Ground-state bootstrap of coupled anharmonic modes

On the whole of ℝ², with ħ = 1, H = ½(p_x² + p_y²) + V and
  V = 2x² + 0.5y² + y⁴ − 0.5xy².
Bound the ground energy E₀ on both sides.

Bounds, including derived ones, are rounded outwards (lower ones down, upper ones up). Widths, growth factors and percentages come from the printed numbers, and keep two significant digits.

The ground state is invariant under y → −y. The partial derivatives of V are
  V_x = −0.5y² + 4x
  V_y = 4y³ − xy + y
Stationarity, ⟨[H, O]⟩ = 0, gives
  O = xp_x: ⟨p_x²⟩ = −0.5⟨xy²⟩ + 4⟨x²⟩
  O = yp_y: ⟨p_y²⟩ = 4⟨y⁴⟩ − ⟨xy²⟩ + ⟨y²⟩
  O = p_x: −0.5⟨y²⟩ + 4⟨x⟩ = 0
So E₀ = ⟨ε⟩, with ε = 3y⁴ − 1.25xy² + 4x² + y².

Every state has ⟨O†O⟩ ≥ 0, and the ground state also has ⟨O†[H, O]⟩ ≥ 0, as O cannot lower its energy. For O = ∂_x + W, with a polynomial W, these are ⟨P⟩ ≥ 0 and ⟨N⟩ ≥ 0, where
  P = xV_x + W² − W_x, N = ½V_xx − 2WV_x + 0.5|∇W|², and likewise in the other variables.

From below:
  O = ∂_x + 2x − 0.25y²: P₁ = 0.0625y⁴ − 1.5xy² + 8x² − 2
  O = ∂_y + 1.5y: P₂ = 4y⁴ − xy² + 3.25y² − 1.5
  ε − 0.5P₁ − 0.5P₂ = 0.96875y⁴ − 0.625y² + 1.75
This equals 1.64 + vᵀGv, where the positive pivots of G's Gaussian elimination show that it is a sum of squares:
  v = (y², 1), G = [0.96875, −0.3125; −0.3125, 0.11], pivots ≈ 0.97, 0.0092
Hence E₀ ≥ 1.64.

From above:
  O = ∂_x + 2x + 0.1y²: N₃ = 0.1y⁴ + 1.2xy² − 16x² + 0.02y² + 4
  O = ∂_y + 2.5y: N₄ = −20y⁴ + 5xy² + y² − 0.5x + 3.625
  −ε − 0.251N₃ − 0.219N₄ − 0.011V_x = 1.3549y⁴ − 0.1462xy² + 0.016x² − 1.21852y² + 0.0655x − 1.797875
This equals −2.08 + vᵀGv:
  v = (y², x, 1), G = [1.3549, −0.0731, −0.60926; −0.0731, 0.016, 0.03275; −0.60926, 0.03275, 0.282125], pivots ≈ 1.4, 0.012, 0.0082
Hence E₀ ≤ 2.08.

From below:
  O = ∂_x − 0.032 + 2x − 0.13y²: P₅ = 0.0169y⁴ − 1.02xy² + 8x² + 0.00832y² − 0.128x − 1.998976
  O = ∂_x + 2x − 0.047y²: N₆ = −0.047y⁴ + 2.376xy² − 16x² + 0.004418y² + 4
  O = ∂_y + 1.44y − 0.158xy + 0.632y³: P₇ = 0.399424y⁶ − 0.199712xy⁴ + 0.024964x²y² + 5.82016y⁴ − 1.45504xy² + 1.1776y² + 0.158x − 1.44
  O = ∂_y + 1.44y − 0.158xy + 0.632y³: N₈ = −5.056y⁶ + 2.528xy⁴ − 0.316x²y² − 10.986592y⁴ + 2.896432xy² + 0.012482x² + 5.862722y² − 0.72752x + 1.5368
  ε − 0.509P₅ − 0.0048N₆ − 0.605P₇ − 0.0482N₈ − 0.001V_x = 0.00204768y⁶ − 0.00102384xy⁴ + 0.00012798x²y² − 0.0000195656y⁴ − 0.0015336224xy² + 0.0041983676x² + 0.0012127132y² + 0.000628464x + 1.795405024
This equals 1.7945 + Σ vᵀGv:
  v = (y², x, 1), G = [0.0023804344, −0.0010668112, −0.0003936434; −0.0010668112, 0.0041983676, 0.000314232; −0.0003936434, 0.000314232, 0.000905024], pivots ≈ 0.0024, 0.0037, 8.3×10⁻⁴
  v = (−4y³ + xy, y), G = [0.00012798, 0.0003; 0.0003, 0.002], pivots ≈ 1.3×10⁻⁴, 0.0013
Hence E₀ ≥ 1.7945.

Give weight 1 to y and weight 2 to x and each momentum. Both conditions, for all O up to a total weight, and stationarity, for products of two such O, form a semidefinite program in the moments. Its least and greatest ⟨H⟩ bound E₀, and its duals are checked exactly. The width between the bounds is relative to the zero-point energy, E₀ − min V ≈ 1.80.

constraints | free moments | lower | upper | width | seconds
⟨V⟩ with position moments only | 5 | −0.0001 | none | — | 0.02
weight 2, without ⟨O†[H, O]⟩ ≥ 0 | 4 | 1.64 | none | — | 0.02
weight 2 (6 operators) | 4 | 1.64 | 2.07 | 0.24 | 0.04
weight 3 (10 operators) | 8 | 1.7994 | 1.815 | 0.0087 | 0.06
weight 4 (20 operators) | 13 | 1.80055131 | 1.80055184 | 2.9×10⁻⁷ | 0.1

Trial states give E₀ ≤ 1.8017 (Hartree product) and E₀ ≤ 1.80055161 (60 oscillator states a variable). The bootstrap's upper bound passes the first at weight 4.

With constraints left out at weight 4, each bound's distance from the opposite end of the best interval, [1.80055131, 1.80055161], grows by the factor in brackets:

restriction | lower | upper
momenta appear in no product | 1.7972 (×11000) | 2.07 (×5.1×10⁵)
no product of two momenta | 1.800520 (×110) | 1.8005612 (×19)
⟨O†O⟩ only without momenta | 1.730 (×2.4×10⁵) | 1.8062 (×11000)
⟨O†O⟩ only to weight 3 | 1.80042 (×440) | 1.80106 (×960)
no O of weight 4 acts on x | 1.8005456 (×20) | 1.80094 (×730)

The same constraints bound other means. The further columns are uncertified.

mean of | certified at weight 4 | a loose optimum at weight 2, without ⟨O†[H, O]⟩ ≥ 0 | Hartree product state
x | [0.03231, 0.03232] | 0.041 | 0.032
x² | [0.25142, 0.25143] | 0.25 | 0.25
y² | [0.25853, 0.25854] | 0.33 | 0.26
x²y² | [0.06547, 0.06548] | not fixed | 0.065
x⁴ | [0.18963, 0.18964] | not fixed | 0.19
p_x² | [0.99921, 0.99922] | 1.00 | 1.00

The covariance of x² and y² is in [0.000465, 0.000481], so they are correlated. O = y + 0.07xy − 0.08y³ has zero mean, ⟨O[H, O]⟩ ≤ 0.4466 and ⟨O²⟩ ≥ 0.2323, so E₁ − E₀ ≤ 1.923 (diagonalization gives 1.921). A Gaussian with variances 0.25 and 0.25, centred at (0.03, 0), gives E₀ ≤ 1.81055, above the best upper bound by 0.56% of the zero-point energy.